3-state Potts model on the layered tetragonal lattice, with J₁, J₂, J₃, J₄ and J₆

The infinite layered tetragonal lattice consists of the integer points (x, y, z), with metric R² = 2x² + 2y² + 3z². Each site has one of 3 colours s, and H = Σ J δ(sᵢ, sⱼ), counting each pair once, with couplings labelled by symmetry class.

class | R² | example | pairs per site
1 | 2 | (0,0,0) to (1,0,0) | 2
2 | 3 | (0,0,0) to (0,0,1) | 1
3 | 4 | (0,0,0) to (1,1,0) | 2
4 | 5 | (0,0,0) to (1,0,1) | 4
6 | 8 | (0,0,0) to (2,0,0) | 2

Bound the ground-state energy per site, E₀, for (J₁, J₂, J₃, J₄, J₆) = (10, 2, 9, −1, 3), (10, 2, 11, −5, 9), (5, 3, 3, −3, 2) and (3, 2, −1, 1, 1).

With spatial averages P = ⟨δ(sᵢ, sⱼ)⟩, the energy per site is E = 2J₁P₁ + J₂P₂ + 2J₃P₃ + 4J₄P₄ + 2J₆P₆. An inequality that holds in every state of a small cluster can be averaged over all the cluster's symmetry images. That makes it a linear constraint on these moments in any configuration, periodic or not. Below, a, b, c, … are the values on a cluster's sites, in order, and brackets give the classes of their pairs. Each step adds a constraint that the last optimum violates, and minimizes E again. The steps were picked from a wider search, with the final certificate known.

For (10, 2, 9, −1, 3), E = 20P₁ + 2P₂ + 18P₃ − 4P₄ + 6P₆. Term by term, E ≥ −4 at the moments (P₁, P₂, P₃, P₄, P₆) = (0, 0, 0, 1, 0).
On the triangle a (1,0,0), b (0,1,0), c (0,0,1) [ab in class 3; ac, bc in 4], weights 1, 1, −1 give ⟨Σ N²⟩ = 3 + 2P₃ − 4P₄ ≥ 1, or L₁ = 1 + P₃ − 2P₄ ≥ 0. Here N is the total weight of the sites of one colour, and 3 integers with a given sum have the least Σ N² when as equal as possible. It was −1 at the last optimum; now linear programming gives E ≥ −2 at (0, 0, 0, 1/2, 0).
On the 4-site cluster a (−1,0,0), b (0,0,0), c (1,0,0), d (0,1,0) [ab, bc, bd in 1; ad, cd in 3; ac in 6], unit weights give ⟨Σ N²⟩ = 4 + 6P₁ + 4P₃ + 2P₆ ≥ 4+1+1, or L₂ = −1 + 3P₁ + 2P₃ + P₆ ≥ 0. It was −1; now E ≥ 4 at (0, 0, 0, 1/2, 1).
On the square a (0,0,0), b (1,0,0), c (0,1,0), d (1,1,0) [ab, ac, bd, cd in 1; ad, bc in 3], unit weights give ⟨Σ N²⟩ = 4 + 8P₁ + 4P₃ ≥ 4+1+1, or L₃ = −1 + 4P₁ + 2P₃ ≥ 0. It was −1; now E ≥ 9/2 at (1/4, 0, 0, 1/2, 1/4).
On the square a (0,−1,0), b (−1,0,0), c (1,0,0), d (0,1,0) [ab, ac, bd, cd in 3; ad, bc in 6], unit weights give ⟨Σ N²⟩ = 4 + 8P₃ + 4P₆ ≥ 4+1+1, or L₄ = −1 + 4P₃ + 2P₆ ≥ 0. It was −1/2; now E ≥ 5 at (1/6, 0, 1/6, 7/12, 1/6).
On the tetrahedron a (−1,0,0), b (1,0,0), c (0,1,0), d (0,0,1) [ac, bc in 3; ad, bd, cd in 4; ab in 6], weights 1, 1, 1, −1 give ⟨Σ N²⟩ = 4 + 4P₃ − 6P₄ + 2P₆ ≥ 1+1, or L₅ = 1 + 2P₃ − 3P₄ + P₆ ≥ 0. It was −1/4; now E ≥ 16/3 at (1/6, 0, 1/6, 1/2, 1/6).
On the centred square a (0,−1,0), b (−1,0,0), c (0,0,0), d (1,0,0), e (0,1,0) [ac, bc, cd, ce in 1; ab, ad, be, de in 3; ae, bd in 6], unit weights give ⟨Σ N²⟩ = 5 + 8P₁ + 8P₃ + 4P₆ ≥ 4+4+1, or L₆ = −1 + 2P₁ + 2P₃ + P₆ ≥ 0. It was −1/6; now E ≥ 6 at (1/4, 0, 0, 1/2, 1/2).
The certificate is E − 6 = 2L₁ + 2L₃ + 6L₆ + 2P₂, in which no term is negative. From above, a search of periodic cells suggests colour 1 where 3x + y + 3z ≡ 0, 1 mod 6; colour 2 for 4, 5; otherwise colour 3 (6-site cell). Per cell 3 of 12, 0 of 6, 0 of 12, 12 of 24 and 6 of 12 pairs are alike, which matches the optimum, so E₀ = 6.
Relative to the ordering energy (a uniformly random configuration’s energy minus this one’s), 14 − 6 = 8, the gap went 125%, 100%, 25%, 19%, 13%, 8.3%, 0, and dropping one constraint reopens it to 25% (L₃) or 8.3% (L₆). Dropping just L₁ costs nothing. The simpler choice of colour 1 where x + y − z ≡ 0 mod 3; colour 2 for 1; otherwise colour 3 (3-site cell) has moments (0, 0, 1/2, 1/2, 0), so the certificate's nonzero term is L₁ = 1/2, and it lies 2·(1/2) = 1 above the lower bound.

For (10, 2, 11, −5, 9), E = 20P₁ + 2P₂ + 22P₃ − 20P₄ + 18P₆. With L₁ to L₆, E ≥ −7/3 at (0, 0, 1/2, 2/3, 0).
On (0,0,0), (2,0,0), (1,0,1) [ac, bc in 4; ab in 6], weights 1, 1, −1 give ⟨Σ N²⟩ = 3 − 4P₄ + 2P₆ ≥ 1, or L₇ = 1 − 2P₄ + P₆ ≥ 0. It was −1/3; now E ≥ 1/5 at (1/10, 0, 3/10, 3/5, 1/5).
On a (0,−1,0), b (−1,0,0), c (1,0,0), d (0,1,0), e (0,0,1) [ab, ac, bd, cd in 3; ae, be, ce, de in 4; ad, bc in 6], weights 1, 1, 1, 1, −2 give ⟨Σ N²⟩ = 8 + 8P₃ − 16P₄ + 4P₆ ≥ 1+1, or L₈ = 3 + 4P₃ − 8P₄ + 2P₆ ≥ 0. It was −1/5; now E ≥ 1/3 at (1/12, 0, 1/3, 7/12, 1/6).
On a (0,−1,0), b (−1,0,0), c (0,0,0), d (1,0,0), e (0,1,0), f (0,0,1) [ac, bc, cd, ce in 1; cf in 2; ab, ad, be, de in 3; af, bf, df, ef in 4; ae, bd in 6], weights 1, 1, 1, 1, 1, −1 give ⟨Σ N²⟩ = 6 + 8P₁ − 2P₂ + 8P₃ − 8P₄ + 4P₆ ≥ 4+1+1, or L₉ = 4P₁ − P₂ + 4P₃ − 4P₄ + 2P₆ ≥ 0. It was −1/3; now E ≥ 1/2 at (1/4, 0, 1/4, 1/2, 0).
The certificate is E − 1/2 = 9L₆ + 7L₇ + (1/2)L₈ + (1/2)L₉ + (5/2)P₂. Take colour 1 where 3x + 4y + 6z ≡ 0, 1, 3, 10 mod 12; colour 2 for 2, 4, 5, 7; otherwise colour 3 (12-site cell). Per cell 6 of 24, 0 of 12, 6 of 24, 24 of 48 and 0 of 24 pairs are alike, which matches the optimum, so E₀ = 1/2.
Relative to the ordering energy, 14 − 1/2 = 27/2, the gap went 21%, 2.2%, 1.2%, 0, and dropping one constraint reopens it to 1.2% (L₉). Dropping just L₆, L₇ or L₈ costs nothing. For general couplings the multipliers are J₃ + 2J₄ + 2J₆ − J₁ on L₆, 2J₆ − J₃ on L₇, (J₃ − J₁)/2 on L₈, (2J₁ − J₃ − 2J₄ − 2J₆)/2 on L₉ and (2J₁ + 2J₂ − J₃ − 2J₄ − 2J₆)/2 on P₂. Varying J₆ alone, the proof holds for 11/2 ≤ J₆ ≤ 19/2. Below 11/2 the structure is beaten by colour 1 where 3x + y + 3z ≡ 0, 1 mod 6; colour 2 for 4, 5; otherwise colour 3 (6-site cell), with moments (1/4, 0, 0, 1/2, 1/2).

For (5, 3, 3, −3, 2), E = 10P₁ + 3P₂ + 6P₃ − 12P₄ + 4P₆. With L₁ to L₉, E ≥ −4 at (0, 0, 1/2, 3/4, 1/2).
The certificate is E + 4 = L₃ + 2L₇ + L₈ + 6P₁ + 3P₂. Take colour 1 where 3x + 2y + 3z ≡ 0, 1 mod 6; colour 2 for 4, 5; otherwise colour 3 (6-site cell). Per cell 0 of 12, 0 of 6, 6 of 12, 18 of 24 and 6 of 12 pairs are alike, which matches the optimum, so E₀ = −4.
Relative to the ordering energy, 11/3 + 4 = 23/3, dropping one constraint reopens the gap to 6.5% (L₇). Dropping just L₃ or L₈ costs nothing. As P₃ = 1/2 + (1/2)L₃ − 2P₁, any configuration within ε of E₀ has 1/2 − (1/3)ε ≤ P₃ ≤ 1/2 + (1/2)ε.

For (3, 2, −1, 1, 1), E = 6P₁ + 2P₂ − 2P₃ + 4P₄ + 2P₆. With L₁ to L₉, E ≥ −2 at (0, 0, 1, 0, 0).
On (0,0,0), (2,0,0), (1,1,0) [ac, bc in 3; ab in 6], weights 1, 1, −1 give ⟨Σ N²⟩ = 3 − 4P₃ + 2P₆ ≥ 1, or L₁₀ = 1 − 2P₃ + P₆ ≥ 0. It was −1; now E ≥ −1 at (0, 0, 1/2, 0, 0).
On a (−1,0,0), b (0,0,0), c (1,0,0), d (0,0,1) [ab, bc in 1; bd in 2; ad, cd in 4; ac in 6], unit weights give ⟨Σ N²⟩ = 4 + 4P₁ + 2P₂ + 4P₄ + 2P₆ ≥ 4+1+1, or L₁₁ = −1 + 2P₁ + P₂ + 2P₄ + P₆ ≥ 0. It was −1; now E ≥ 0 at (0, 0, 1, 0, 1).
On the rectangle a (0,0,0), b (1,0,0), c (0,0,1), d (1,0,1) [ab, cd in 1; ac, bd in 2; ad, bc in 4], unit weights give ⟨Σ N²⟩ = 4 + 4P₁ + 4P₂ + 4P₄ ≥ 4+1+1, or L₁₂ = −1 + 2P₁ + 2P₂ + 2P₄ ≥ 0. It was −1; now E ≥ 1/2 at (0, 1/2, 3/4, 0, 1/2).
The certificate is E − 1/2 = L₁₀ + L₁₁ + (1/2)L₁₂ + 3P₁ + P₄. Take colour 1 where x − y + 2z ≡ 0 mod 4; colour 2 for 2; otherwise colour 3 (4-site cell). Per cell 0 of 8, 2 of 4, 6 of 8, 0 of 16 and 4 of 8 pairs are alike, which matches the optimum, so E₀ = 1/2.
Relative to the ordering energy, 4 − 1/2 = 7/2, the gap went 71%, 43%, 14%, 0, and dropping one constraint reopens it to 14% (L₁₀), 14% (L₁₁) or 14% (L₁₂). For general couplings the multipliers are −J₃ on L₁₀, J₃ + 2J₆ on L₁₁, (J₂ − J₃ − 2J₆)/2 on L₁₂, 2J₁ − J₂ − J₃ − 2J₆ on P₁ and 4J₄ − J₂ − J₃ − 2J₆ on P₄. Varying J₄ alone, the proof holds for J₄ ≥ 3/4. Below 3/4 the structure is beaten by colour 1 where x + y − z ≡ 0 mod 3; colour 2 for 1; otherwise colour 3 (3-site cell), with moments (0, 0, 1/2, 1/2, 0).

The searches whose results were kept took 0.6 s.